Quantum energy of a crystal with the L1₂ structure at T = 1/8

An infinite crystal has lattice vectors (2, 0, 0), (0, 2, 0) and (0, 0, 2), with A of mass 4 at (0, 0, 0) and B of mass 1 at (0, 1, 1), (1, 0, 1), (1, 1, 0). Each pair along a unit vector n has energy ½κ(n·(u − u′))² in its displacements, with κ = 3 at distance √2 and κ = 2 at distance 2. With ħ and Boltzmann's constant 1, bound W, the excess of the quantum over the classical mean energy per mode.

Bounds are rounded outwards (lower ones down, upper ones up), and the gaps between them come from the printed numbers.

W is the mean of g = T(y coth y − 1), y = 4√x, over the eigenvalues x = ω² of D, the matrix of force constants with each row divided by the mass of its site. As a sum of 2Tx/(x + ν²) over Matsubara frequencies ν, g(x) has derivatives of alternating sign. Since (a − b)² ≤ 2a² + 2b² for each spring, x is at most twice the highest ω² of one atom with the rest clamped, so x ≤ 32.

Site A has twelve springs of 3 to mass 1 and six springs of 2 to mass 4, so its own block of D has eigenvalues 4, 4, 4 and it adds to tr D² 3×4² + 12×9/4 + 6×1/4 = 153/2.
Each of the three sites B has four springs of 3 to mass 4, eight springs of 3 to mass 1 and six springs of 2 to mass 1, so its own block of D has eigenvalues 16, 16, 16 and it adds to tr D² 3×16² + 4×9/4 + 8×9 + 6×4 = 873.

For k = 0, 1, …, the moments mₖ = ⟨xᵏ⟩ begin 1, 13, 1797/8, 35201/8, 2965511/32, 131347617/64. The means of (32 − x)xᵏ begin 19, 1531/8, 22303/8, 1540217/32, 58445087/64, 4729192863/256.

A Gauss, Radau or Lobatto rule replaces the spectrum by a few weighted nodes with the same moments up to order K, fixing none, one or both ends of x's range as nodes. The others are the roots of a polynomial that is orthogonal under the weight which vanishes at those ends. The rule integrates a Hermite interpolant of g, whose remainder has one sign, so rules with a node at 0 give lower bounds and the others upper bounds.
K = 1: Lobatto gives (19/32) g(0) + (13/32) g(32), so W ≥ 1.098.
   Gauss gives g(13), so W ≤ 1.678.
K = 2: Radau gives (445/1797) g(0) + 0.7524 g(1797/104), so W ≥ 1.469.
   Radau gives 0.8665 g(1531/152) + (445/3333) g(32) ≈ 1.267 + 0.361, so W ≤ 1.628.
K = 3: Lobatto gives 0.1832 g(0) + 0.753598 g(14.5676) + 0.06318 g(32) ≈ 0 + 1.3439 + 0.1708, so W ≥ 1.514.
   Gauss, from the roots of 712x² − 18944x + 86339, gives 0.5203 g(5.839) + 0.4797 g(20.77) ≈ 0.564 + 1.033, so W ≤ 1.597.
K = 4: Radau, from the roots of x² − 32.0761x + 215.767, gives 0.1085 g(0) + 0.54661 g(9.5997) + 0.34493 g(22.476) ≈ 0 + 0.77847 + 0.77452, so W ≥ 1.552.
   Radau, from the roots of x² − 23.308x + 88.036, gives 0.4283 g(4.742) + 0.54536 g(18.57) + 0.026374 g(32) ≈ 0.413 + 1.107 + 0.071, so W ≤ 1.591.

Gaps are relative to the last row's midpoint, W ≈ 1.58, and some odd K are skipped.
K | W ≥ | W ≤ | gap/W
5 | 1.563 | 1.587 | 1.5%
6 | 1.574 | 1.586 | 0.76%
7 | 1.5781 | 1.5847 | 0.42%
8 | 1.5806 | 1.5843 | 0.23%
10 | 1.5822 | 1.5839 | 0.11%
12 | 1.58292 | 1.58367 | 0.047%
These rules and 12 exact moments took 2 s. The Wigner–Kirkwood series begins 26/3 − 2396/15 + 4505728/945 − 759170816/4725 ≈ −156054, with growing terms. At K = 8, knowing only x ≤ 64 gives W ≤ 1.5845, and having no ceiling W ≤ 1.5847, which multiply the gap by 1.1 and 1.1.

Taking diagonal elements on B alone, with moments 1, 16, 291, 5767, 243635/2, 43212921/16, …, bounds its kinetic energy per coordinate: 0.97927 ≤ ⟨p²/2m⟩ ≤ 0.97944, where classically it is 1/16.